Casimir inequalities for the spin-3/2 Heisenberg cross-coupled ladder

Each cell n ∈ ℤ has spins aₙ and bₙ of length 3/2 (ħ = 1), and

H = Σₙ [2 (aₙ·aₙ₊₁ + bₙ·bₙ₊₁) − 3 aₙ·bₙ + 4 (aₙ·bₙ₊₁ + bₙ·aₙ₊₁)].

Bound the ground-state energy per cell, e, in exact rationals by adding angular momenta.

Bounds and percentage ranges are rounded outwards (lower ends down, upper ends up). The gap and percentages come from the printed bounds.

Averaged over n, let x = ⟨aₙ·aₙ₊₁ + bₙ·bₙ₊₁⟩/2, y = ⟨aₙ·bₙ⟩ and z = ⟨aₙ·bₙ₊₁ + bₙ·aₙ₊₁⟩/2, so that e = 4x − 3y + 8z. A block here is two groups of spins, with one coupling inside each and one between them. The pairs in a group of total length A add up to [A(A + 1) − Σs(s + 1)]/2, and groups of lengths A ≥ B have a scalar product in [−B(A + 1), AB]. A block's lowest level, averaged over its images under the lattice's symmetries, is a linear inequality on the means, and a linear program combines these.

Single bonds give x ≥ −15/4, y ≤ 9/4 and z ≥ −15/4, so e ≥ −15 − 27/4 − 30 = −207/4 = −51.75.

Blocks of three spins:
- a₂·(a₁ + a₃) ≥ −3/2×(3 + 1), so x ≥ −3 (the last optimum had −15/4).
- b₂·(a₁ + a₃) ≥ −3/2×(3 + 1), so z ≥ −3 (was −15/4).
Then e = 4x − 3y + 8z ≥ −12 − 27/4 − 24 = −171/4 = −42.75. An optimal point is x = −3, y = 9/4, z = −3.

Blocks of four spins:
- b₂·(a₁ + b₁ + a₃) ≥ −3/2×(9/2 + 1), so x + 2z ≥ −33/4 (was −9).
Then e = 4(x + 2z) − 3y ≥ −33 − 27/4 = −159/4 = −39.75. An optimal point is x = −11/4, y = 9/4, z = −11/4. Such blocks of five or six gain nothing in x, y and z alone.

All two-group blocks of up to six among seven consecutive spins (ordered a₁, b₁, a₂, …), with 7 unknowns, stay at −159/4.

From above, take products of blocks in which two groups at full length are coupled to their least total spin. The projection theorem gives the moments, and a bond between blocks has their product. Periods of 1, 2, 3 and 4 cells were searched.
- Single spins, repeated every two cells: point a₁, b₁ up and a₂, b₂ down. Then x = −9/4, y = 9/4 and z = −9/4, so e ≤ −135/4 = −33.75.
- Pairs: nothing lower was found.
- Up to four spins: nothing lower was found.

Numerically, locally translation-invariant density matrices on 6 spins certify e ≥ −38.450 (1 s for the best cluster tried), and a matrix-product state of bond dimension 32 certifies e ≤ −37.302 (1 s). The gap between the rational bounds −159/4 and −135/4 is 6.00, about 16% of |e| ≈ 37.302. By the numerical bounds, the rational lower bound's own error is 21 to 41% of that gap.

The matrix-product state has x = −2.4228, y = 2.2281 and z = −2.6159 (uncertified). Its excess over −159/4, which includes its own error, is the sum of each inequality's slack times its multiplier:

inequality | slack | multiplier | product
x + 2z ≥ −33/4 | 0.5954 | 4 | 2.3816
y ≤ 9/4 | 0.0219 | 3 | 0.0657

These products, from the rounded means, add up to 2.4473.

With coupling J on the z bonds, e = 4x − 3y + 2Jz. Other blocks then matter too:
- a₂·(a₁ + b₁ + a₃) ≥ −3/2×(9/2 + 1), so 2x + z ≥ −33/4.
- a₂·(a₁ + b₁ + a₃ + b₃) ≥ −3/2×(6 + 1), so x + z ≥ −21/4.

J | optimal x, y, z | e ≥
0 to 2 | −3, 9/4, −9/4 | −75/4 − (9/2)J
2 to 12 | −9/4, 9/4, −3 | −63/4 − 6J